Is the CCSD density matrix that of any state? H₂PNH⁺ with P–N at 1.8 Å, (8e, 8o)

The model geometry is planar Cs, with these bond lengths in Å: P–N 1.52; N–H1 1.02; P–H2 1.41; P–H3 1.40. Angles: H2–P–N 129°, H3–P–N 116°, H1–N–P 128°. Dihedral: H2–P–N–H1 0°. From there P–N is set to 1.8 Å, the pieces moving rigidly. H is the Coulomb Hamiltonian of 8 electrons in the 8 natural orbitals of a ¹A′ CASSCF/cc-pVDZ solution, with 8 inner orbitals (7 a′, 1 a″) kept full. This finite model is defined by its integrals in double precision, and its lower bounds say nothing about the continuum.

Orbitals (Cs labels; main atomic weights):
1 (a′): σ(P–H2); H2 1s 28%, P 3p 27%, P 3s 16%
2 (a′): σ(N–H1); N 2p 41%, H1 1s 24%, H2 1s 11%
3 (a′): σ(P–N); N 2p 58%, P 3p 28%
4 (a″): π(P–N); P 3p 50%, N 2p 49%
5 (a″): π*(P–N); N 2p 50%, P 3p 49%
6 (a′): σ*(P–N); N 2p 33%, P 3s 21%, P 3p 21%
7 (a′): σ*(N–H1); H1 1s 57%, N 2p 24%
8 (a′): σ*(P–H2); P 3p 40%, H2 1s 40%, non-valence 10%

The determinant Φ with occupations |22220000⟩ lies at −396.5162 hartree. E is H's lowest singlet eigenvalue, in millihartree (mEh) from there, and −E will be called the correlation energy. Which positivity conditions do the CCSD moments break, and does that take the CCSD energy below E?

Energy bounds are rounded outwards (lower ones down, upper ones up), and the Hartree–Fock, MP2, CCSD and CCSD(T) energies towards E. The bounds' gaps, and the percentages that follow, come from the printed numbers.

⟨H⟩ is linear in the one- and two-electron density matrices (the moments), so its minimum under conditions that every state obeys is a lower bound, here certified in interval arithmetic. The minimizing moments are called the optimum. With annihilators a, occupations n = a†a and their total N, ⟨B†B⟩ ≥ 0 for any linear combination B of monomials aa (D), a†a† (Q) or a†a (G). For aaa (T1) or a†aa (T2), the three-electron terms cancel in ⟨B†B + BB†⟩ ≥ 0. The moments are spin-invariant, and obey the sum rules ⟨X(N − 8)⟩ = ⟨XS_z⟩ = 0 for X = 1 or a†a.

Full CI (924 ¹A′ functions) gives a state Ψ with the leading weights |22220000⟩ 0.859, |22202000⟩ 0.076, |22111100⟩ 0.021, |22020200⟩ 0.010, |20220020⟩ 0.0033, |22002200⟩ 0.0029. Ψ proves E ≤ −148.088 and is numerically exact, so a lower bound's gap to that is its own slack. MP2, CCSD (iterated from the CISD amplitudes) and CCSD(T) are floating-point values for the same H, on the restricted Hartree–Fock solution that Φ relaxes to. Its HOMO–LUMO gap is 0.44 hartree. In mEh from Φ, it lies at −0.586, MP2 at −124.406, CCSD at −145.404 and CCSD(T) at −146.355.

The CCSD moments are symmetrized matrix elements between its left (Λ) and right states. They obey the sum rules and give its energy, but since the two states differ, squares need not be positive. Like the optima, they are uncertified. In this selection, n with no arrow counts both spins, and S is an orbital's spin.
rounded mean of | Ψ | CCSD | DQG+T1+T2 | DQG
n₁ | 1.979 | 1.979 | 1.978 | 1.975
n₂ | 1.978 | 1.978 | 1.977 | 1.973
n₃ | 1.942 | 1.947 | 1.940 | 1.934
n₄ | 1.806 | 1.813 | 1.807 | 1.789
n₅ | 0.193 | 0.186 | 0.193 | 0.211
n₆ | 0.064 | 0.059 | 0.066 | 0.073
n₇ | 0.021 | 0.020 | 0.021 | 0.025
n₈ | 0.017 | 0.017 | 0.018 | 0.021
a†₅↑a†₅↓a₄↓a₄↑ | −0.268 | −0.266 | −0.267 | −0.280
a†₆↑a†₆↓a₃↓a₃↑ | −0.111 | −0.108 | −0.113 | −0.121
a†₇↑a†₇↓a₂↓a₂↑ | −0.062 | −0.062 | −0.063 | −0.069
S₅·S₆ | −0.013 | −0.013 | −0.013 | −0.016
S₃·S₄ | −0.012 | −0.013 | −0.012 | −0.015

An eigenvalue is the least value of a condition's mean square over B with coefficients of norm 1. For the CCSD moments:
condition | eigenvalue | its operator B
D | −0.00063 | 0.74 a₅↓a₅↑ − 0.60 a₆↓a₆↑ + 0.20 a₄↓a₄↑ − 0.12 a₇↓a₇↑ + 0.11 a₈↓a₆↑ + …
Q | −0.00064 | 0.74 a†₃↑a†₃↓ − 0.61 a†₄↑a†₄↓ − 0.17 a†₅↑a†₅↓ + 0.12 a†₁↑a†₁↓ + 0.11 a†₂↑a†₂↓ + …
G | −0.00052 | 0.79 a†₃↑a₆↓ + 0.47 a†₄↑a₅↓ − 0.22 a†₃↑a₈↓ + 0.19 a†₁↑a₆↓ − 0.17 a†₂↑a₇↓ + …
T1 | −0.00008 | 0.57 a₅↓a₅↑a₃↑ + 0.43 a₆↑a₅↓a₄↑ − 0.38 a₆↓a₆↑a₃↑ − 0.28 a₆↑a₅↑a₄↓ − 0.19 a₆↓a₆↑a₁↑ + …
T2 | −0.0017 | 0.48 n₅↓a₄↑ + 0.45 n₅↑a₄↑ − 0.37 a†₄↓a₅↓a₅↑ − 0.30 n₄↓a₄↑ − 0.28 a†₆↑a₅↑a₃↑ + …

CCSD violates D, for example on orbitals 4 [π(P–N)], 5 [π*(P–N)] and 6 [σ*(P–N)]. Take B₁ = a₄↓a₄↑, B₂ = a₅↓a₅↑ and B₃ = a₆↓a₆↑.
rounded mean of | Ψ | CCSD
B₁†B₁ = n₄↑n₄↓ | 0.88904 | 0.89286
B₂†B₂ = n₅↑n₅↓ | 0.08260 | 0.07933
B₃†B₃ = n₆↑n₆↓ | 0.01594 | 0.01387
B₁†B₂ = a†₄↑a†₄↓a₅↓a₅↑ | −0.26844 | −0.26622
B₁†B₃ = a†₄↑a†₄↓a₆↓a₆↑ | −0.02714 | −0.02630
B₂†B₃ = a†₅↑a†₅↓a₆↓a₆↑ | 0.00980 | 0.00993
For B = 2B₁ + 7B₂ − B₃, the last column gives ⟨B†B⟩ = 4×0.89286 + 49×0.07933 + 0.01387 − 28×0.26622 + 4×0.02630 − 14×0.00993 = −0.01550, against 0.07454 in Ψ.

CCSD violates Q, for example on orbitals 3 [σ(P–N)], 4 [π(P–N)] and 5 [π*(P–N)]. Take B₁ = a†₅↑a†₅↓, B₂ = a†₄↑a†₄↓ and B₃ = a†₃↑a†₃↓.
rounded mean of | Ψ | CCSD
B₁†B₁ = (1−n₅↑)(1−n₅↓) = 1 − n₅↑ − n₅↓ + n₅↑n₅↓ | 0.88930 | 0.89313
B₂†B₂ = (1−n₄↑)(1−n₄↓) = 1 − n₄↑ − n₄↓ + n₄↑n₄↓ | 0.08286 | 0.07960
B₃†B₃ = (1−n₃↑)(1−n₃↓) = 1 − n₃↑ − n₃↓ + n₃↑n₃↓ | 0.01479 | 0.01282
B₁†B₂ = a₅↓a₅↑a†₄↑a†₄↓ = a†₄↑a†₄↓a₅↓a₅↑ | −0.26844 | −0.26622
B₁†B₃ = a₅↓a₅↑a†₃↑a†₃↓ = a†₃↑a†₃↓a₅↓a₅↑ | −0.01483 | −0.01445
B₂†B₃ = a₄↓a₄↑a†₃↑a†₃↓ = a†₃↑a†₃↓a₄↓a₄↑ | 0.00693 | 0.00729
For B = 2B₁ + 7B₂ − 2B₃, the last column gives ⟨B†B⟩ = 4×0.89313 + 49×0.07960 + 4×0.01282 − 28×0.26622 + 8×0.01445 − 28×0.00729 = −0.01848, against 0.08478 in Ψ.

CCSD violates G, for example on orbitals 3 [σ(P–N)], 4 [π(P–N)], 5 [π*(P–N)], 6 [σ*(P–N)] and 8 [σ*(P–H2)]. Take B₁ = a†₈↑a₄↓, B₂ = a†₆↑a₄↓ and B₃ = a†₃↑a₅↓.
rounded mean of | Ψ | CCSD
B₁†B₁ = n₄↓(1−n₈↑) = n₄↓ − n₄↓n₈↑ | 0.89577 | 0.89862
B₂†B₂ = n₄↓(1−n₆↑) = n₄↓ − n₄↓n₆↑ | 0.88323 | 0.88519
B₃†B₃ = (1−n₃↑)n₅↓ = n₅↓ − n₃↑n₅↓ | 0.01151 | 0.00748
B₁†B₂ = −n₄↓a†₆↑a₈↑ | −0.00148 | −0.00133
B₁†B₃ = a†₄↓a₈↑a†₃↑a₅↓ = a†₃↑a†₄↓a₈↑a₅↓ | 0.01570 | 0.01599
B₂†B₃ = a†₄↓a₆↑a†₃↑a₅↓ = a†₃↑a†₄↓a₆↑a₅↓ | −0.08487 | −0.08017
For B = B₁ − 4B₂ − 44B₃, the last column gives ⟨B†B⟩ = 0.89862 + 16×0.88519 + 1936×0.00748 + 8×0.00133 − 88×0.01599 − 352×0.08017 = −0.07338, against 6.06681 in Ψ.

The lower bounds L are:
conditions | L | gap over −E | seconds
DQ | −1482.883 | 901% | 0.4
DQG | −161.237 | 8.9% | 0.6
DQG+T1 | −152.757 | 3.2% | 1.2
DQG+T1+T2 | −148.926 | 0.57% | 8.5
Each comes with an identity ⟨H⟩ − L = a sum of squares, which holds for any moments that obey the sum rules. Split by condition, the certificates found give, in mEh:
certificate | moments | D | Q | G | T1 | T2 | rounding | ⟨H⟩ − L
DQ | Ψ | 671.809 | 662.985 | – | – | – | 0.001 | 1334.795
DQ | CCSD | 674.780 | 662.698 | – | – | – | 0.001 | 1337.479
DQG | Ψ | 1.293 | 1.946 | 9.909 | – | – | 0.001 | 13.149
DQG | CCSD | 1.244 | 1.914 | 12.675 | – | – | 0.000 | 15.833
DQG+T1 | Ψ | 0.314 | 0.406 | 1.947 | 2.000 | – | 0.002 | 4.669
DQG+T1 | CCSD | 0.160 | −0.046 | 5.352 | 1.887 | – | 0.000 | 7.353
DQG+T1+T2 | Ψ | 0.005 | 0.007 | 0.367 | 0.006 | 0.453 | 0.000 | 0.838
DQG+T1+T2 | CCSD | 0.018 | 0.012 | 1.820 | 0.007 | 1.666 | −0.001 | 3.522

CCSD is at least 2.684 mEh above E (about 1.8% of −E), although no state has its moments. CCSD(T) is at least 1.733 mEh above E (about 1.2% of −E). MP2 is at least 23.682 mEh above E (about 16% of −E).